Heat-bath dynamics of an Ising chain with second-neighbour coupling

Each site of an infinite chain has a spin + or −. A configuration's weight has a factor 4 for each pair of equal neighbours, 3/2 for each equal pair at distance 2 and 4 for each + spin. At rate 1 each site is redrawn given all the others. Bound the generator's gap Δ in equilibrium.

All bounds are rounded outwards (lower ones down, upper ones up), and net rates are rounded down. The percentage width comes from the printed bounds, as does the percentage after “at least”, which is rounded down.

Minus the generator is H = Σhᵢ, with projectors hᵢ = 1 − (conditional average over site i). In each context, with a dot for that site, the odds of +:− are
144:1 in ++·++
64:1 in ++·+− −+·++
9:1 in ++·−+ +−·++
4:1 in ++·−− +−·+− −+·−+ −−·++
9:16 in +−·−+
1:4 in +−·−− −−·−+
256:9 in −+·+−
16:9 in −+·−− −−·+−
1:9 in −−·−−

Path coupling gives Δ ≥ κ if a one-site difference between two copies always heals faster, by κ, than it spreads. It spreads to a neighbour at the difference of that neighbour's two flip rates. The worst contexts, one for each net rate:
context | healing rate | spreading rates at offsets −2,−1,1,2 | net
++−+·−−−+ | 1 | 16/1885, 3/5, 3/5, 4/25 | −0.369
+−−−·+−+− | 1 | 4/25, 3/5, 3/5, 64/3445 | −0.379
++−−·−−++ | 1 | 1/10, 3/5, 3/5, 1/10 | −2/5
++−−·−−+− | 1 | 1/10, 3/5, 3/5, 4/25 | −23/50
−+−−·−−+− | 1 | 4/25, 3/5, 3/5, 4/25 | −13/25
So it fails.

H² is H plus anticommutators, and only nearby ones can be negative. They obey {hᵢ,hⱼ} ≥ −c(hᵢ + hⱼ), with c the largest canonical correlation below 1 between the two sites, given the rest. The leading cases at each distance, one for each nonzero value:
context | joint weights | c²
++··−+ | [[576,64], [9,16]] | 8640²/(640·25·585·80) = 0.0997
++··−− | [[64,16], [1,4]] | 240²/(80·5·65·20) = 36/325
+−··+− | [[2304,81], [256,144]] | 311040²/(2385·400·2560·225) = 0.176
+−··−+ | [[4,1], [1,4]] | 15²/(5·5·5·5) = 9/25
+−··−− | [[16,9], [4,36]] | 540²/(25·40·20·45) = 81/250
−+··−− | [[256,64], [9,36]] | 8640²/(320·45·265·100) = 0.196
−−··−− | [[16,9], [9,81]] | 1215²/(25·90·25·90) = 0.292
++·+·−+ | [[576,64], [4,1]] | 320²/(640·5·580·65) = 8/9425
++·+·−− | [[2304,576], [16,9]] | 11520²/(2880·25·2320·585) = 0.00136
++·−·++ | [[36,4], [4,1]] | 20²/(40·5·40·5) = 1/100
++·−·+− | [[144,36], [16,9]] | 720²/(180·25·160·45) = 2/125
+−·+·+− | [[2304,36], [256,9]] | 11520²/(2340·265·2560·45) = 0.00186
+−·−·+− | [[36,9], [64,36]] | 720²/(45·100·100·45) = 16/625
−+·+·−− | [[1024,256], [16,9]] | 5120²/(1280·25·1040·265) = 0.00297
So c ≤ 3/5 and 0.16 at distances 1 and 2: H² ≥ (1 − 2Σc)H has coefficient −13/25 and fails.

The transfer matrix on ++, +−, −+, −− is [[48,2,0,0], [0,0,12,8], [32,3,0,0], [0,0,8,12]]/2. From x⁴ − 30x³ + 135x² + 150x − 400 = 0 its top eigenvalue is 24.19, with left vector (1, 0.04208, 0.01197, 0.009252) and right (1, 0.1915, 0.6733, 0.1480). Unrounded, these give P(+++) = 0.97504, P(++−) = 0.00778, P(+−+) = 0.00691, P(+−−) = 0.00101, P(−++) = 0.00778, P(−+−) = 0.00014, P(−−+) = 0.00101, P(−−−) = 0.00033.

Upper bounds. A test function Σₓe^(ikx)uₓ gives Δ ≤ f/S, its Dirichlet form over its variance, per site. Below, [w] is 1 where the string w occurs and 0 elsewhere. For u = spin at k = 0, f sums probability × rate × |change|² over one direction of each move that contributes: ++(−→+)++ 0.0066644 × 144/145 × 4; ++(−→+)+− 0.00011962 × 64/65 × 4; ++(−→+)−+ 0.00074781 × 9/10 × 4; ++(−→+)−− 0.00024665 × 4/5 × 4; −+(−→+)++ 0.00011962 × 64/65 × 4; −+(−→+)+− 2.1472×10⁻⁶ × 256/265 × 4; −+(−→+)−+ 0.000013423 × 4/5 × 4; −+(−→+)−− 4.4272×10⁻⁶ × 16/25 × 4; +−(−→+)++ 0.00074781 × 9/10 × 4; +−(−→+)+− 0.000013423 × 4/5 × 4; +−(−→+)−+ 0.00018880 × 9/25 × 4; +−(−→+)−− 0.000062272 × 1/5 × 4; −−(−→+)++ 0.00024665 × 4/5 × 4; −−(−→+)+− 4.4272×10⁻⁶ × 16/25 × 4; −−(−→+)−+ 0.000062272 × 1/5 × 4; −−(−→+)−− 0.000020539 × 1/10 × 4. S is the Fourier sum of the covariances at all distances, and both come from unrounded values. The best few distinct bounds from each length of string, with k the best multiple of π/2 or π/3 for each u:
u | mean | covariance at distance 0, 1, … | k | S | f | Δ ≤
spin | 0.981 | 0.0367, 0.00504, 0.00155 | 0 | 0.05092 | 0.03488 | 0.685
[++] | 0.983 | 0.0169, 0.00911, 0.00139 | 0 | 0.03896 | 0.02919 | 0.750
[+−] | 0.00792 | 0.00786, −0.0000627, 0.0000591 | 0 | 0.00786 | 0.00695 | 0.885
[+++] | 0.975 | 0.0243, 0.0166, 0.00897 | 0 | 0.0793 | 0.0623 | 0.786
[++−] | 0.00778 | 0.00772, −0.0000605, −0.0000605 | 0 | 0.007454 | 0.006648 | 0.892
[++++] | 0.967 | 0.0316, 0.0240, 0.0164, 0.00882 | 0 | 0.1336 | 0.1078 | 0.807
Optimizing u on 3, 4, 5, 7, 9 sites (4, 8, 16, 64, 256 parameters, 0.3 s) gives Δ ≤ 0.639, 0.624, 0.617, 0.613, 0.612 at k = 0.

Lower bounds. Let εₘ be the least nonzero level of m consecutive terms with the worst fixed boundary. Terms more than 2 apart commute, so their products are ≥ 0, and ‖h‖ ≤ 1. Squaring the block and adding its translates, as Knabe did, then gives Δ ≥ (mεₘ − 2²)/(m − 2), which no length below makes positive. A semidefinite program also finds a γ for which H² − γH splits into positive m-term pieces and positive distant products, so Δ ≥ γ.
m | largest matrix | εₘ ≥ | that boundary | unknowns in the program | γ | seconds
3 | 8 | 0.2239 | −−…−− | 96 | 0.0752 | 0.05
4 | 16 | 0.1749 | −−…−− | 448 | 0.234 | 0.1
5 | 32 | 0.1817 | −−…−− | 1920 | 0.349 | 2
6 | 64 | 0.2076 | −−…−− | 7936 | 0.447 | 98
7 | 128 | 0.2409 | −−…−− | – | not run | 0.2
8 | 256 | 0.2771 | −−…−− | – | not run | 0.7

So 0.447 ≤ Δ ≤ 0.612, a width of 27% of the upper bound. The level ε₈ ≤ 0.2772, with 4, 10, 17, 19, 19, 17, 10, 4% of its energy on successive terms, lies at least 37% below Δ: the ends put it inside the bulk gap.